17 free fermions in a floor plan of twelve rectangles

· A B ·
C D E F
G H I J
· K L ·

The lettered columns are 1, 2, 1 and 2 wide, and the rows, from the top, 1, 2, 1 and 2 high. Spinless fermions fill the lowest 17 levels λₙ of the continuum −∇² in their union, which has hard walls. Bound each level and the total energy. How evenly do they spread?

Bounds are rounded outwards (lower ones down, upper ones up). Gaps and percentages come from the printed bounds.

With area 27, the Li–Yau bound on the sum is 2π×17²/27 ≥ 67.25. Cutting the region into rectangles, and freeing each side that isn't entirely wall, lowers every level. A rectangle's levels are π² times the sum of (half-waves/length)² along x and y:

piece | size | hard on | levels/π²
ABDEHI | 3×4 | top | 0 + (1/8)² = 1/64; (1/3)² + (1/8)² = 73/576; 0 + (3/8)² = 9/64; (1/3)² + (3/8)² = 145/576; 0 + (5/8)² = 25/64; (2/3)² + (1/8)² = 265/576; (1/3)² + (5/8)² = 289/576; (2/3)² + (3/8)² = 337/576; 0 + (7/8)² = 49/64; too high: (2/3)² + (5/8)² = 481/576
CG | 1×3 | left, bottom, top | (1/2)² + (1/3)² = 13/36; (1/2)² + (2/3)² = 25/36; too high: (1/2)² + 1 = 5/4
FJ | 2×3 | right, bottom, top | (1/4)² + (1/3)² = 25/144; (1/4)² + (2/3)² = 73/144; (3/4)² + (1/3)² = 97/144; too high: (3/4)² + (2/3)² = 145/144
KL | 3×2 | left, right, bottom | (1/3)² + (1/4)² = 25/144; (2/3)² + (1/4)² = 73/144; (1/3)² + (3/4)² = 97/144; too high: (2/3)² + (3/4)² = 145/144

Hard partitions raise every level:

piece | size | levels/π²
ABDEHIKL | 3×6 | (1/3)² + (1/6)² = 5/36; (1/3)² + (1/3)² = 2/9; (1/3)² + (1/2)² = 13/36; (2/3)² + (1/6)² = 17/36; (1/3)² + (2/3)² = 5/9; (2/3)² + (1/3)² = 5/9; (2/3)² + (1/2)² = 25/36; (1/3)² + (5/6)² = 29/36; (2/3)² + (2/3)² = 8/9; 1 + (1/6)² = 37/36; (1/3)² + 1 = 10/9; 1 + (1/3)² = 10/9; (2/3)² + (5/6)² = 41/36; too high: 1 + (1/2)² = 5/4
CG | 1×3 | 1 + (1/3)² = 10/9; too high: 1 + (2/3)² = 13/9
FJ | 2×3 | (1/2)² + (1/3)² = 13/36; (1/2)² + (2/3)² = 25/36; 1 + (1/3)² = 10/9; too high: (1/2)² + 1 = 5/4

Crouzeix–Raviart levels μₙ on triangles of diameter at most h give 1/λₙ ≤ 1/μₙ + (0.1893h)² (Liu). This proves λ₂₂ ≥ 12.6, which lets the Lehmann–Goerisch method turn 21 piecewise polynomial Ritz functions into lower bounds. Level by level, there are four lower bounds and two upper ones:

n | ≥ cut | ≥ enclosing 6×6 box | ≥ Liu | ≥ Lehmann | ≤ Ritz | ≤ partitioned
1 | 0.15 | 0.54 | 0.84 | 0.85120 | 0.85121 | 1.38
2 | 1.25 | 1.37 | 1.91 | 1.92370 | 1.92372 | 2.20
3 | 1.38 | 1.37 | 2.02 | 2.03385 | 2.03386 | 3.57
4 | 1.71 | 2.19 | 3.07 | 3.08974 | 3.08975 | 3.57
5 | 1.71 | 2.74 | 3.50 | 3.52555 | 3.52556 | 4.67
6 | 2.48 | 2.74 | 4.27 | 4.33070 | 4.33073 | 5.49
7 | 3.56 | 3.56 | 4.98 | 5.02485 | 5.02486 | 5.49
8 | 3.85 | 3.56 | 5.37 | 5.42864 | 5.42866 | 6.86
9 | 4.54 | 4.66 | 5.74 | 5.79954 | 5.79956 | 6.86
10 | 4.95 | 4.66 | 6.11 | 6.17877 | 6.17881 | 7.96
11 | 5.00 | 4.93 | 7.17 | 7.25840 | 7.25845 | 8.78
12 | 5.00 | 5.48 | 7.58 | 7.67150 | 7.67156 | 10.15
13 | 5.77 | 5.48 | 8.07 | 8.19139 | 8.19154 | 10.97
14 | 6.64 | 6.85 | 8.29 | 8.42773 | 8.42785 | 10.97
15 | 6.64 | 6.85 | 9.52 | 9.66271 | 9.66303 | 10.97
16 | 6.85 | 7.12 | 9.68 | 9.87479 | 9.87517 | 10.97
17 | 7.55 | 7.12 | 10.50 | 10.68482 | 10.68555 | 11.25

Below, bracketing sums the cut and partitioned columns, and the finer Liu row and the last row sum theirs. The other rows are separate runs. Rows with a polynomial degree use Lehmann–Goerisch and Ritz, on meshes that are plain or graded towards the re-entrant corners. Liu's totals are compared with the last upper bound.

method | size | total ≥ | total ≤ | gap/upper | time
bracketing | 4 and 3 pieces | 69 | 123 | 44% | –
Liu, h = 0.71 | 408 edges | 83.86 | – | 16% | 60 ms
Liu, h = 0.18 | 6816 edges | 98.62 | – | 1.3% | 1.1 s
degree 2 | 121 functions | no bound, as Ritz value 21 is 13.69 | 104.8 | – | 7 ms
degree 3 | 289 functions | 96.3 | 100.5 | 4.2% | 30 ms
degree 3, graded | 697 functions | 98.5 | 100.3 | 1.8% | 50 ms
degree 5, graded | 3161 functions | 99.9578 | 99.9599 | 0.0021% | 0.3 s

A uniform gas would have 0.630 particles per unit area. The trial determinant has these densities, uncertified and rounded one by one:

   · 0.50 0.38    ·
0.50 0.83 0.85 0.59
0.38 0.85 0.83 0.48
   · 0.59 0.48    ·